Confining the equilibrium size of ¹Σ⁺ in two electrons on charges 3/2 and 1/2

Two electrons move in the continuum around fixed point charges: X(1) and X(2) are a distance R apart. In atomic units Ĥ = h₁ + h₂ + 1/r₁₂ + C/R, with h = −∇²/2 − (3/2)/r_X(1) − (1/2)/r_X(2). Here C/R is the centres' exact repulsion, so C is 0.75. The point group is C∞v, of whose rotations about the z axis only multiples of 45° are used to sort the states. E(R) is the lowest level in ¹Σ⁺ (totally symmetric). Where is its minimum?

Bounds are rounded outwards (lower ones down, upper ones up), and each chord's constant term comes from its rounded slope. Gaps and the percentage come from the printed numbers, and the gaps are rounded up.

At each size, h is replaced by certified lower bounds on its levels, and 1/r₁₂ by the smaller (Q r₁₂ Q)⁻¹ on a set Q of orbital pairs. That is Bazley's lower bound on E, and it also gives a ρ below the next level. A normalized ψ of K correlated Gaussians gives the upper bound λ, with residual r = (Ĥ − λ)ψ. For a shift c that makes Ĥ + c positive, (Ĥ − E)(Ĥ − ρ)/(Ĥ + c) ≥ 0. This weighted form of Temple's inequality puts E within the gap μ(ρ + c)/(ρ − λ) of λ, for a certified μ ≥ ⟨r|(Ĥ + c)⁻¹|r⟩, rounded up far enough to cover the rounding of λ. An uncertified scan with a small basis locates the well and guides the choice of sizes. At R = 1.5, where ρ = −1.133 and c = 5.9:

K | λ | weighted gap
8 | −1.604 | 0.0121·4.767/0.471 ≤ 0.123
16 | −1.6094 | 0.00229·4.767/0.4764 ≤ 0.0230
32 | −1.61029 | 0.000276·4.767/0.47729 ≤ 0.00276
64 | −1.610403 | 2.21×10⁻⁵·4.767/0.477403 ≤ 0.000221
128 | −1.6104112 | 1.74×10⁻⁶·4.767/0.4774112 ≤ 0.0000174
256 | −1.61041179 | 2.13×10⁻⁷·4.767/0.47741179 ≤ 0.00000213

The well's lowest upper bound is U = −1.61041179, at R = 1.5. Other sizes, each with its own c, can do with fewer Gaussians where they lie well above that:

R | Bazley | ρ | K | λ | weighted gap | best lower bound L | seconds
0.3 | −0.2999 | 0.410 | 8 | −0.2558 | 0.0110·6.11/0.6658 ≤ 0.1010 | −0.2999 | 5.9
0.7 | −1.4460 | −0.818 | 16 | −1.4123 | 0.00204·5.111/0.5943 ≤ 0.0176 | −1.4299 | 5.3
1.05 | −1.6061 | −1.045 | 32 | −1.57703 | 0.000278·4.841/0.53203 ≤ 0.00253 | −1.57956 | 4.8
1.26 | −1.6312 | −1.103 | 64 | −1.603514 | 2.18×10⁻⁵·4.702/0.500514 ≤ 0.000205 | −1.603719 | 6.1
1.37 | −1.6356 | −1.124 | 64 | −1.608698 | 1.98×10⁻⁵·4.729/0.484698 ≤ 0.000194 | −1.608892 | 5.6
1.43 | −1.6365 | −1.124 | 128 | −1.6099738 | 1.58×10⁻⁶·4.752/0.4859738 ≤ 0.0000155 | −1.6099893 | 11
1.461 | −1.6366 | −1.128 | 256 | −1.61029205 | 2.15×10⁻⁷·4.759/0.48229205 ≤ 0.00000213 | −1.61029418 | 26
1.478 | −1.6367 | −1.130 | 256 | −1.61038040 | 2.53×10⁻⁷·4.763/0.48038040 ≤ 0.00000251 | −1.61038291 | 25
1.4865 | −1.6367 | −1.132 | 256 | −1.61040330 | 2.21×10⁻⁷·4.764/0.47840330 ≤ 0.00000221 | −1.61040551 | 27
1.49 | −1.6369 | −1.132 | 256 | −1.61040874 | 2.23×10⁻⁷·4.765/0.47840874 ≤ 0.00000223 | −1.61041097 | 21
1.5 | −1.6366 | −1.133 | 256 | −1.61041179 | 2.13×10⁻⁷·4.767/0.47741179 ≤ 0.00000213 | −1.61041392 | 21
1.504 | −1.6366 | −1.134 | 256 | −1.61040793 | 2.28×10⁻⁷·4.768/0.47640793 ≤ 0.00000229 | −1.61041022 | 35
1.5085 | −1.6367 | −1.134 | 256 | −1.61040022 | 2.20×10⁻⁷·4.769/0.47640022 ≤ 0.00000221 | −1.61040243 | 25
1.518 | −1.6366 | −1.135 | 256 | −1.61037239 | 2.32×10⁻⁷·4.771/0.47537239 ≤ 0.00000233 | −1.61037472 | 30
1.537 | −1.6364 | −1.138 | 256 | −1.61027167 | 2.01×10⁻⁷·4.775/0.47227167 ≤ 0.00000204 | −1.61027371 | 21
1.575 | −1.6359 | −1.142 | 128 | −1.6099031 | 1.66×10⁻⁶·4.782/0.4679031 ≤ 0.0000170 | −1.6099201 | 8.5
1.65 | −1.6344 | −1.150 | 64 | −1.608613 | 2.05×10⁻⁵·4.596/0.458613 ≤ 0.000206 | −1.608819 | 4.8
1.8 | −1.6300 | −1.163 | 64 | −1.604445 | 2.12×10⁻⁵·4.621/0.441445 ≤ 0.000222 | −1.604667 | 4.3
2.08 | −1.6193 | −1.181 | 64 | −1.593711 | 2.02×10⁻⁵·4.659/0.412711 ≤ 0.000229 | −1.593940 | 6.3
2.6 | −1.5991 | −1.220 | 32 | −1.57215 | 0.000245·4.692/0.35215 ≤ 0.00327 | −1.57542 | 4.2
3.6 | −1.5670 | −1.265 | 32 | −1.54083 | 0.000216·4.027/0.27583 ≤ 0.00316 | −1.54399 | 5.3
5.5 | −1.5392 | −1.288 | 32 | −1.51199 | 0.000103·4.576/0.22399 ≤ 0.00211 | −1.51410 | 3.9
8.5 | −1.5201 | −1.282 | 16 | −1.4946 | 0.000524·4.63/0.2126 ≤ 0.0115 | −1.5061 | 3.8

Scaling lengths by R turns R²Ĥ into a kinetic energy plus R times a fixed potential, so R²E is concave and lies above its chords. Between sizes a and b, R²(E − U) is therefore at least its own chord less |U|(R − a)(b − R). Give each size with L > U the reach w = R√((L − U)/|U|), rounded down. By Cauchy–Schwarz, E stays above U between two sizes whose reaches add up to more than the step between them:

R | L − U | w | w + next w, against the step
0.3 | 1.31051179 | 0.27 | 0.504 > 0.4
0.7 | 0.18051179 | 0.234 | 0.379 > 0.35
1.05 | 0.03085179 | 0.145 | 0.2262 > 0.21
1.26 | 0.00669279 | 0.0812 | 0.1232 > 0.11
1.37 | 0.00151979 | 0.042 | 0.0651 > 0.06
1.43 | 0.00042249 | 0.0231 | 0.0355 > 0.031
1.461 | 0.00011761 | 0.0124 | 0.01865 > 0.017
1.478 | 0.00002888 | 0.00625 | 0.00918 > 0.0085
1.4865 | 0.00000628 | 0.00293 | 0.00399 > 0.0035
1.49 | 0.00000082 | 0.00106 | —
1.5 | −0.00000213 | no reach | —
1.504 | 0.00000157 | 0.00148 | 0.00511 > 0.0045
1.5085 | 0.00000936 | 0.00363 | 0.01091 > 0.0095
1.518 | 0.00003707 | 0.00728 | 0.02148 > 0.019
1.537 | 0.00013808 | 0.0142 | 0.0417 > 0.038
1.575 | 0.00049169 | 0.0275 | 0.0793 > 0.075
1.65 | 0.00159279 | 0.0518 | 0.1588 > 0.15
1.8 | 0.00574479 | 0.107 | 0.317 > 0.28
2.08 | 0.01647179 | 0.21 | 0.593 > 0.52
2.6 | 0.03499179 | 0.383 | 1.114 > 1
3.6 | 0.06642179 | 0.731 | 2.071 > 1.9
5.5 | 0.09631179 | 1.34 | 3.5 > 3
8.5 | 0.10431179 | 2.16 | —

For small R, uniting the centres and dropping the electrons' repulsion (1s², charge 2) gives E ≥ −4 + 0.75/R, which is at least −0.25 up to R = 0.2. Its reach there is 0.183, and 0.453 > 0.1 joins it to R = 0.3. Over R ≤ 8.5, then, E is lowest between R = 1.49 and 1.504 (±0.47%), which proves a local minimum. The chords there, rounded down to R²E ≥ 3.60025751 − 4.81579256R and 3.62995527 − 4.83559106R, keep E above −1.6104305 and −1.6104153, so that minimum is in [−1.6104305, −1.61041179]. Reaching R = 8.5 from there costs at least 0.10431179. Bazley's bounds alone first exceed U at R = 1.05 and 2.6, going outwards.